Where Temple's bound loses for ¹A₁, ³B₂ and ¹B₂ in Li₂He⁶⁺ (isosceles triangle with apex angle 120°, R = 0.6 bohr)

Two electrons move in the continuum around fixed nuclei: Li(1) and Li(2) are each a distance R from He, at an angle of 120°, where R = 0.6. In atomic units Ĥ = h₁ + h₂ + 1/r₁₂, with h = −∇²/2 − 3/r_Li(1) − 2/r_He − 3/r_Li(2). Energies omit the nuclear repulsion, 2·6/0.6 + 9/1.039 ≈ 28.66. The point group is C2v, with Li(1) at (0, 0.52, −0.07), He at (0, 0, 0.23) and Li(2) at (0, −0.52, −0.07). In each of the sectors ¹A₁ (totally symmetric), ³B₂ (transforming like y) and ¹B₂, the levels are E₀ ≤ E₁ ≤ …, with each multiplet counted once. How is a trial function's residual spread over kinetic energy, and what does weighting it gain?

Bounds are rounded outwards (lower ones and ρ down, upper ones up), and gaps and percentages come from the printed numbers. Gaps, w and w·m are rounded up, and shares of ‖r‖² down.

Certified lower bounds on the levels of h include −12.208 (1a₁), −9.298 (1b₂), −6.317 (2a₁), −3.709 (2b₂) and −3.592 (3b₂). Their sums bound the levels of Ĥ, as the repulsion is positive. Bazley's projection, 1/r₁₂ ≥ (Q r₁₂ Q)⁻¹ with Q spanned by the pairs of 40 orbitals, restores part of it:

sector | some low configurations without repulsion | Bazley's E₀ ≥ | Bazley's E₁ ≥
¹A₁ | (1a₁)² −24.416, (1b₂)² −18.596, 1a₁ 2a₁ −18.525 | −22.772 | −17.322
³B₂ | 1a₁ 1b₂ −21.506, 1a₁ 2b₂ −15.917, 1a₁ 3b₂ −15.800 | −20.425 | −15.193
¹B₂ | 1a₁ 1b₂ −21.506, 1a₁ 2b₂ −15.917, 1a₁ 3b₂ −15.800 | −19.685 | −15.165

For a normalized ψ of K symmetrized correlated Gaussians, λ = ⟨Ĥ⟩ is an upper bound and r = (Ĥ − λ)ψ is the residual. If λ < ρ ≤ E₁, then (Ĥ − E₀)(Ĥ − ρ) ≥ 0, which gives Temple's E₀ ≥ λ − ‖r‖²/(ρ − λ). Even with half its kinetic energy, h is certified to stay above −16.6. So with T the electrons' kinetic energy and any s > 0, Ĥ + c ≥ (T + s)/2 for c = 33.2 + s/2. Dividing the product by Ĥ + c discounts the residual's short wavelengths, and gives the weighted bound E₀ ≥ λ − μ(ρ + c)/(ρ − λ) for a certified μ ≥ 2⟨r|(T + s)⁻¹|r⟩. Both norms are rounded up far enough to cover the rounding of λ.

Both norms come from m(t) = ⟨r|exp(−tT)|r⟩, in which kinetic energies above about 1/t are damped: ‖r‖² = m(0), and μ must be at least 2∫exp(−st)m(t)dt over t > 0. That integrand is convex, so trapezoids overestimate it, and any μ ≥ Σ w·m will do. The weight w is exp(−st) times the lengths of the intervals beside t, with 2/s for the unbounded one. Each sector's first table has m for several bases, and that sum for the largest, all rounded up. Its second compares some smaller bases' gaps with their error, estimated by the height δ of their λ above the best one.

¹A₁ has ρ = −17.322, s = 5 and c = 35.7:

t | m, K = 16 | m, K = 64 | m, K = 256 | w | w·m
0 | 11.8 | 2.35 | 0.410 | 1.00×10⁻⁶ | 4.10×10⁻⁷
1×10⁻⁶ | not computed | not computed | 0.0209 | 5.00×10⁻⁶ | 1.05×10⁻⁷
5×10⁻⁶ | not computed | not computed | 0.00624 | 1.90×10⁻⁵ | 1.19×10⁻⁷
2×10⁻⁵ | not computed | 0.228 | 0.00248 | 9.50×10⁻⁵ | 2.36×10⁻⁷
0.0001 | 3.69 | 0.0795 | 0.000858 | 0.000480 | 4.12×10⁻⁷
0.0005 | 1.57 | 0.0242 | 0.000290 | 0.00190 | 5.51×10⁻⁷
0.002 | 0.648 | 0.00828 | 0.000111 | 0.00941 | 1.05×10⁻⁶
0.01 | 0.131 | 0.00213 | 2.53×10⁻⁵ | 0.0457 | 1.16×10⁻⁶
0.05 | 0.0166 | 0.000229 | 2.57×10⁻⁶ | 0.148 | 3.81×10⁻⁷
0.2 | 0.00228 | 2.33×10⁻⁵ | 2.08×10⁻⁷ | 0.203 | 4.23×10⁻⁸

The sum is at most 4.47×10⁻⁶. With μ = 4.47×10⁻⁶ and λ = −22.6713561 the gap is 4.47×10⁻⁶·18.378/5.3493561 ≤ 0.0000154, against Temple's 0.410/5.3493561 ≤ 0.0767. So E₀ ∈ [−22.6713715, −22.6713561].

K | λ | δ | ‖r‖² | μ | Temple gap/δ | weighted gap/δ
4 | −22.517 | 0.154 | 32.4 | 0.292 | 40 | 6.7
8 | −22.627 | 0.0444 | 18.9 | 0.0975 | 80 | 7.6
16 | −22.6630 | 0.00836 | 11.8 | 0.0210 | 264 | 8.6
32 | −22.67028 | 0.00108 | 5.48 | 0.00283 | 949 | 9.0
64 | −22.67122 | 0.000136 | 2.35 | 0.000370 | 3230 | 9.3

³B₂ has ρ = −15.193, s = 10 and c = 38.2:

t | m, K = 16 | m, K = 64 | m, K = 256 | w | w·m
0 | 13.7 | 2.66 | 0.472 | 1.00×10⁻⁶ | 4.72×10⁻⁷
1×10⁻⁶ | not computed | not computed | 0.0105 | 5.00×10⁻⁶ | 5.25×10⁻⁸
5×10⁻⁶ | not computed | 0.475 | 0.00278 | 1.90×10⁻⁵ | 5.29×10⁻⁸
2×10⁻⁵ | not computed | 0.152 | 0.00126 | 9.50×10⁻⁵ | 1.20×10⁻⁷
0.0001 | 3.27 | 0.0432 | 0.000528 | 0.000480 | 2.54×10⁻⁷
0.0005 | 0.955 | 0.0142 | 0.000227 | 0.00190 | 4.32×10⁻⁷
0.002 | 0.365 | 0.00531 | 9.97×10⁻⁵ | 0.00932 | 9.30×10⁻⁷
0.01 | 0.0900 | 0.00113 | 2.26×10⁻⁵ | 0.0435 | 9.84×10⁻⁷
0.05 | 0.0144 | 0.000133 | 2.17×10⁻⁶ | 0.116 | 2.52×10⁻⁷
0.2 | 0.00134 | 1.11×10⁻⁵ | 1.88×10⁻⁷ | 0.0474 | 8.92×10⁻⁹

The sum is at most 3.56×10⁻⁶. With μ = 3.56×10⁻⁶ and λ = −20.3857269 the gap is 3.56×10⁻⁶·23.007/5.1927269 ≤ 0.0000158, against Temple's 0.472/5.1927269 ≤ 0.0909. So E₀ ∈ [−20.3857427, −20.3857269].

K | λ | δ | ‖r‖² | μ | Temple gap/δ | weighted gap/δ
4 | −20.277 | 0.109 | 38.0 | 0.207 | 69 | 8.6
8 | −20.349 | 0.0367 | 23.5 | 0.0712 | 124 | 8.7
16 | −20.3797 | 0.00603 | 13.7 | 0.0139 | 438 | 10
32 | −20.38495 | 0.000777 | 5.32 | 0.00184 | 1319 | 10
64 | −20.385651 | 7.59×10⁻⁵ | 2.66 | 0.000199 | 6749 | 12

¹B₂ has ρ = −15.165, s = 10 and c = 38.2:

t | m, K = 16 | m, K = 64 | m, K = 256 | w | w·m
0 | 13.5 | 2.71 | 0.415 | 1.00×10⁻⁶ | 4.15×10⁻⁷
1×10⁻⁶ | not computed | not computed | 0.0229 | 5.00×10⁻⁶ | 1.15×10⁻⁷
5×10⁻⁶ | not computed | not computed | 0.00637 | 1.90×10⁻⁵ | 1.22×10⁻⁷
2×10⁻⁵ | not computed | 0.289 | 0.00269 | 9.50×10⁻⁵ | 2.56×10⁻⁷
0.0001 | 4.23 | 0.0883 | 0.000979 | 0.000480 | 4.70×10⁻⁷
0.0005 | 1.78 | 0.0266 | 0.000357 | 0.00190 | 6.79×10⁻⁷
0.002 | 0.709 | 0.00929 | 0.000141 | 0.00932 | 1.32×10⁻⁶
0.01 | 0.140 | 0.00215 | 3.54×10⁻⁵ | 0.0435 | 1.54×10⁻⁶
0.05 | 0.0185 | 0.000251 | 4.31×10⁻⁶ | 0.116 | 5.00×10⁻⁷
0.2 | 0.00262 | 2.22×10⁻⁵ | 3.24×10⁻⁷ | 0.0474 | 1.54×10⁻⁸

The sum is at most 5.44×10⁻⁶. With μ = 5.44×10⁻⁶ and λ = −19.5297444 the gap is 5.44×10⁻⁶·23.035/4.3647444 ≤ 0.0000288, against Temple's 0.415/4.3647444 ≤ 0.0951. So E₀ ∈ [−19.5297732, −19.5297444].

K | λ | δ | ‖r‖² | μ | Temple gap/δ | weighted gap/δ
2 | −19.124 | 0.406 | 52.3 | 0.704 | 33 | 10
4 | −19.402 | 0.128 | 36.3 | 0.234 | 67 | 9.9
8 | −19.478 | 0.0517 | 20.3 | 0.0998 | 91 | 10
32 | −19.5283 | 0.00144 | 5.70 | 0.00321 | 907 | 12
64 | −19.52960 | 0.000144 | 2.71 | 0.000386 | 4312 | 14

At most 2.72 m(t) of ‖r‖² can lie at kinetic energies T < 1/t, so the rest lies higher. That share is shown for the largest basis, using a lower bound on its ‖r‖². The table also gives the factors by which the error and the two norms fall as K grows, and the enclosure's width relative to the ionization energy (the ion's ground energy, from a separate trial function, less this level's upper bound: −12.197 + 22.671 = 10.474 for ¹A₁, −12.197 + 20.385 = 8.188 for ³B₂, −12.197 + 19.529 = 7.332 for ¹B₂).

sector | share of ‖r‖² | K | δ falls by | μ by | ‖r‖² by | width | seconds for the largest basis
¹A₁ | 1 − 2.72·0.0209/0.408 ≥ 86% at T > 1000000 | 16 → 64 | 61 | 57 | 5.0 | 0.00015% | 86
³B₂ | 1 − 2.72·0.0105/0.470 ≥ 93% at T > 1000000 | 16 → 64 | 79 | 70 | 5.2 | 0.00019% | 88
¹B₂ | 1 − 2.72·0.0229/0.414 ≥ 84% at T > 1000000 | 8 → 64 | 359 | 259 | 7.5 | 0.00039% | 85